Bound states of a waveguide dead end with one lead

· ↑ · · · ·
· A B · · ·
· · C · · ·
D E F G · ·
H I J K L M
N O · P Q ·
R S · · · ·

A to S are unit squares. The arrow continues its row or column to infinity. With hard walls, bound the eigenvalues λₙ of −∇² below the continuum.

Bounds are rounded outwards (lower ones down, upper ones up). Gaps and binding energies come from the printed numbers.

The lead is 1 wide, so the continuum's edge is π² = 9.869604. Cutting off the lead and separating these pieces, with Neumann conditions on all sides that aren't entirely wall, can only lower any level that lies below the edge:

piece | size | hard on | levels/π²
AB | 2×1 | left, right | (1/2)² + 0 = 1/4; too high: 1 + 0 = 1
C | 1×1 | left, right | too high: 1 + 0 = 1
DEHINORS | 2×4 | left, bottom, top | (1/4)² + (1/4)² = 1/8; (1/4)² + (1/2)² = 5/16; (1/4)² + (3/4)² = 5/8; (3/4)² + (1/4)² = 5/8; (3/4)² + (1/2)² = 13/16; too high: (1/4)² + 1 = 17/16
FJ | 1×2 | bottom | 0 + (1/4)² = 1/16; 0 + (3/4)² = 9/16; too high: 1 + (1/4)² = 17/16
GKP | 1×3 | bottom, top | 0 + (1/3)² = 1/9; 0 + (2/3)² = 4/9; too high: 0 + 1 = 1
LQ | 1×2 | bottom, top | 0 + (1/2)² = 1/4; too high: 0 + 1 = 1
M | 1×1 | right, bottom, top | too high: (1/2)² + 1 = 5/4

With eleven values below 1, at most eleven levels lie there. Hard walls around DEFHIJ (3×2, with 13/36 and 25/36), KLPQ (2×2, with 1/2) and NORS (2×2, with 1/2) prove at least four.

Cut each lead off. A hard wall at the cut raises the levels. A Robin wall with the coefficient κ = √(t − ε), where t is that lead's threshold, can only lower any level that lies below the energy ε. With ε at the edge, finite elements (Lehmann–Goerisch from below, Ritz from above) bracket the count:

lead kept, in widths | Robin levels ≥ | hard levels ≤ | count | time
0 | 2.301, 3.343, 4.260, 5.134, 7.299, 7.694, 7.933, 8.835, 10.32 | 2.302, 3.344, 4.261, 5.135, 7.302, 7.930, 8.705, 9.672, 10.36 | 8 | 0.7 s
1/2 | 2.301, 3.343, 4.260, 5.134, 7.301, 7.928, 8.281, 8.887, 10.32 | 2.302, 3.344, 4.261, 5.135, 7.302, 7.930, 8.563, 9.101, 10.34 | 8 | 0.8 s
3/2 | 2.301, 3.343, 4.260, 5.134, 7.301, 7.928, 8.414, 8.935, 10.31 | 2.302, 3.344, 4.261, 5.135, 7.302, 7.930, 8.443, 8.963, 10.34 | 8 | 0.8 s

Putting ε at each level gives the lower bounds below, and trial tails that decay at the rate κ give the upper ones. Binding is the edge minus the upper bound.

n | κ | lower | upper | binding/edge | gap/binding
1 | 2.75 | 2.30151 | 2.30153 | 76.7% | 0.00026%
2 | 2.554 | 3.34302 | 3.34306 | 66.1% | 0.00061%
3 | 2.368 | 4.26081 | 4.26085 | 56.8% | 0.00071%
4 | 2.175 | 5.13464 | 5.13466 | 48.0% | 0.00042%
5 | 1.602 | 7.30123 | 7.30132 | 26.0% | 0.0035%
6 | 1.392 | 7.92906 | 7.92911 | 19.7% | 0.0026%
7 | 1.2 | 8.42851 | 8.42870 | 14.6% | 0.013%
8 | 0.9599 | 8.94763 | 8.94785 | 9.34% | 0.024%

So exactly eight levels lie below the edge. The maps give the trial probabilities in percent (uncertified), with the sign of ψ, or ± where both signs matter.

n = 1, with under 1% in the lead:
 · <1 <1  ·  ·  ·
 ·  · <1  ·  ·  ·
 4 13 12  2  ·  ·
11 27 12  4 <1 <1
 6  7  · <1 <1  ·
 1  1  ·  ·  ·  ·

n = 2, with under 1% in the lead:
  ·  <1  <1   ·   ·   ·
  ·   ·  <1   ·   ·   ·
 −1  ±1 +11  +7   ·   ·
 −7  −5 +10 +20  +5  <1
−10 −10   ·  +4  +3   ·
 −3  −3   ·   ·   ·   ·

n = 3, with under 1% in the lead:
  ·  <1  <1   ·   ·   ·
  ·   ·  <1   ·   ·   ·
 −2  −8  −4  <1   ·   ·
 ±1  ±5  ±2 +15 +12  <1
+12 +10   ·  +9  +8   ·
 +6  +6   ·   ·   ·   ·

n = 4, with under 1% in the lead:
  ·  <1  <1   ·   ·   ·
  ·   ·  +1   ·   ·   ·
 −7  −5 +12  +5   ·   ·
 −8  −6  +5  ±5  −9  −1
 +5  +5   ·  −6  −8   ·
 +6  +6   ·   ·   ·   ·

n = 5, with under 1% in the lead:
  ·  <1  <1   ·   ·   ·
  ·   ·  +1   ·   ·   ·
 <1 +14  ±7  −8   ·   ·
−12  ±7  ±4 −11  +4  <1
 ±5  ±4   ·  +2  +6   ·
 +7  +8   ·   ·   ·   ·

n = 6, with under 1% in the lead:
  ·  <1  <1   ·   ·   ·
  ·   ·  <1   ·   ·   ·
+23  +9  ±2  +5   ·   ·
 +8 −20  −9  +3  −1  <1
 ±2  −7   ·  <1  −1   ·
 +6  +4   ·   ·   ·   ·

n = 7, with 8% in the lead:
  · +27 +30   ·   ·   ·
  ·   · +14   ·   ·   ·
 <1  ±1  +7  ±1   ·   ·
 +1  ±1  −2  −2  +1  <1
 +1  ±1   ·  <1  +1   ·
 −1  −1   ·   ·   ·   ·

n = 8, with 6% in the lead:
  · −13  −8   ·   ·   ·
  ·   ·  +4   ·   ·   ·
 <1  ±2 +21  +2   ·   ·
 +4  −5  −8  −8  +4  +1
 +4  ±1   ·  ±1  +3   ·
 −2  −3   ·   ·   ·   ·